Testing a local energy checked on a grid for a cosine potential between two walls

(a) A particle on 0 < θ < π, with ψ = 0 at both ends, has H = −d²/dθ² + V with V = 4 cos 2θ − 16 cos 4θ (ħ²/2m = 1). E₀ is its lowest energy. Writing ψ = f(θ) sin θ turns H into −∇² + V on f, where ∇²f = f″ + 2f′ cot θ, with weight sin²θ, and V gains the constant 1. With c = cos θ ∈ [−1, 1] and the constant 1 included, V = −128c⁴ + 136c² − 19. Let C be the least value of Hξ/ξ at c = −1/2, 0 and 1/2, where ξ > 0 stands for f and has −ξ′/ξ = (24c³ − 11c) sin θ. Prove or refute the claim E₀ ≥ C.
(b) As in (a), with V = 16 cos 2θ − 16 cos 4θ (which becomes −128c⁴ + 160c² − 31) and −ξ′/ξ = (27c³ − 13c) sin θ.

Bounds are rounded outwards (lower ones down, upper ones up). Gaps and percentages come from the rounded numbers as printed.

(a) The local energy is −128c⁴ + 136c² − 19 + (144c⁴ − 116c² + 11) − (−576c⁸ + 1104c⁶ − 649c⁴ + 121c²) = 576c⁸ − 1104c⁶ + 665c⁴ − 101c² − 8, with the values
  c = −1/2: 9/4 − 69/4 + 665/16 − 101/4 − 8 = −107/16
  c = 0: −8
  c = 1/2: 9/4 − 69/4 + 665/16 − 101/4 − 8 = −107/16
so C = −8. But at c = 1/3 it is 64/729 − 368/243 + 665/81 − 101/9 − 8 = −9068/729, which is lower, so Barta's inequality with ξ does not give C.

Take f = 1 − 3c² + 2c⁴, so that f′ = (6c − 8c³) sin θ. Averaging over the normalized measure, ⟨cⁿ⁺²⟩/⟨cⁿ⟩ = (n + 1)/(n + 4) and odd moments vanish, so ⟨c²⟩ = 1/4, ⟨c⁴⟩ = 1/8, ⟨c⁶⟩ = 5/64, ⟨c⁸⟩ = 7/128, ⟨c¹⁰⟩ = 21/512 and ⟨c¹²⟩ = 33/1024. Then
  norm = ⟨4c⁸ − 12c⁶ + 13c⁴ − 6c² + 1⟩ = 7/32 − 15/16 + 13/8 − 3/2 + 1 = 13/32
  kinetic = ⟨−64c⁸ + 160c⁶ − 132c⁴ + 36c²⟩ = −7/2 + 25/2 − 33/2 + 9 = 3/2
  potential = ⟨−512c¹² + 2080c¹⁰ − 3372c⁸ + 2764c⁶ − 1191c⁴ + 250c² − 19⟩ = −33/2 + 1365/16 − 5901/32 + 3455/16 − 1191/8 + 125/2 − 19 = −161/32
and E₀ ≤ (3/2 − 161/32)/(13/32) = −113/13 < −8.69. That is less than C, so the claim is false.

A valid lower bound. For real W(θ), integrating ‖f′ + Wf‖² by parts gives H = A†A + U, with A = d/dθ + W and U = V + div W − W², where div W = W′ + 2W cot θ. As A†A ≥ 0, E₀ ≥ inf U, and a number lies under U if the difference can be written with no negative term. With W = (bc³ + ac) sin θ, U = b²c⁸ + (2ab − b²)c⁶ + (a² − 2ab + 6b − 128)c⁴ + (−a² + 4a − 3b + 136)c² − a − 19, and inf U is largest near a = −9.25 and b = 9.56. For W = (10c³ − 9c) sin θ,
  div W = 60c⁴ − 66c² + 9 and W² = −100c⁸ + 280c⁶ − 261c⁴ + 81c²
  U = 100c⁸ − 280c⁶ + 193c⁴ − 11c² − 10
  U + 51/5 = 100c⁸ − 280c⁶ + 193c⁴ − 11c² + 1/5 = (c² − 1/30)²[(1 − c²)(520/3 − 100c²) + 4/3] + 128c²/135 + 4/675 ≥ 0
so E₀ ≥ −51/5 = −10.2.

So −10.20 ≤ E₀ ≤ −8.69, a gap of 14% of the zero-point energy (10.6). Numerically (uncertified) E₀ ≈ −9.398. On the same scale the lower bound misses it by 7.6%, and the upper by 6.7%. C = −8 lies above the numerical E₀ by 13% of that scale.

(b) The local energy is −128c⁴ + 160c² − 31 + (162c⁴ − 133c² + 13) − (−729c⁸ + 1431c⁶ − 871c⁴ + 169c²) = 729c⁸ − 1431c⁶ + 905c⁴ − 142c² − 18, with the values
  c = −1/2: 729/256 − 1431/64 + 905/16 − 71/2 − 18 = −4211/256
  c = 0: −18
  c = 1/2: 729/256 − 1431/64 + 905/16 − 71/2 − 18 = −4211/256
so C = −18. But at c = 1/3 it is 1/9 − 53/27 + 905/81 − 142/9 − 18 = −1981/81, which is lower, so Barta's inequality with ξ does not give C.

Take f = 1 − 3c² + 2c⁴, so that f′ = (6c − 8c³) sin θ. Averaging over the normalized measure, ⟨cⁿ⁺²⟩/⟨cⁿ⟩ = (n + 1)/(n + 4) and odd moments vanish, so ⟨c²⟩ = 1/4, ⟨c⁴⟩ = 1/8, ⟨c⁶⟩ = 5/64, ⟨c⁸⟩ = 7/128, ⟨c¹⁰⟩ = 21/512 and ⟨c¹²⟩ = 33/1024. Then
  norm = ⟨4c⁸ − 12c⁶ + 13c⁴ − 6c² + 1⟩ = 7/32 − 15/16 + 13/8 − 3/2 + 1 = 13/32
  kinetic = ⟨−64c⁸ + 160c⁶ − 132c⁴ + 36c²⟩ = −7/2 + 25/2 − 33/2 + 9 = 3/2
  potential = ⟨−512c¹² + 2176c¹⁰ − 3708c⁸ + 3220c⁶ − 1491c⁴ + 346c² − 31⟩ = −33/2 + 357/4 − 6489/32 + 4025/16 − 1491/8 + 173/2 − 31 = −299/32
and E₀ ≤ (3/2 − 299/32)/(13/32) = −251/13 < −19.30. That is less than C, so the claim is false.

A valid lower bound. With W = (bc³ + ac) sin θ, U = b²c⁸ + (2ab − b²)c⁶ + (a² − 2ab + 6b − 128)c⁴ + (−a² + 4a − 3b + 160)c² − a − 31, and inf U is largest near a = −10.6 and b = 3.46. For W = (11c³/3 − 32c/3) sin θ,
  div W = 22c⁴ − 161c²/3 + 32/3 and W² = −121c⁸/9 + 275c⁶/3 − 192c⁴ + 1024c²/9
  U = 121c⁸/9 − 275c⁶/3 + 86c⁴ − 67c²/9 − 61/3
  U + 308/15 = 121c⁸/9 − 275c⁶/3 + 86c⁴ − 67c²/9 + 1/5 = (c² − 1/20)²[(1 − c²)(6919/90 − 121c²/9) + 203/3600] + 4273c²/9000 + 3679/480000 ≥ 0
so E₀ ≥ −308/15 > −20.54.

So −20.54 ≤ E₀ ≤ −19.30, a gap of 11% of the zero-point energy (11.7). Numerically (uncertified) E₀ ≈ −20.259. On the same scale the lower bound misses it by 2.4%, and the upper by 8.2%. C = −18 lies above the numerical E₀ by 19% of that scale.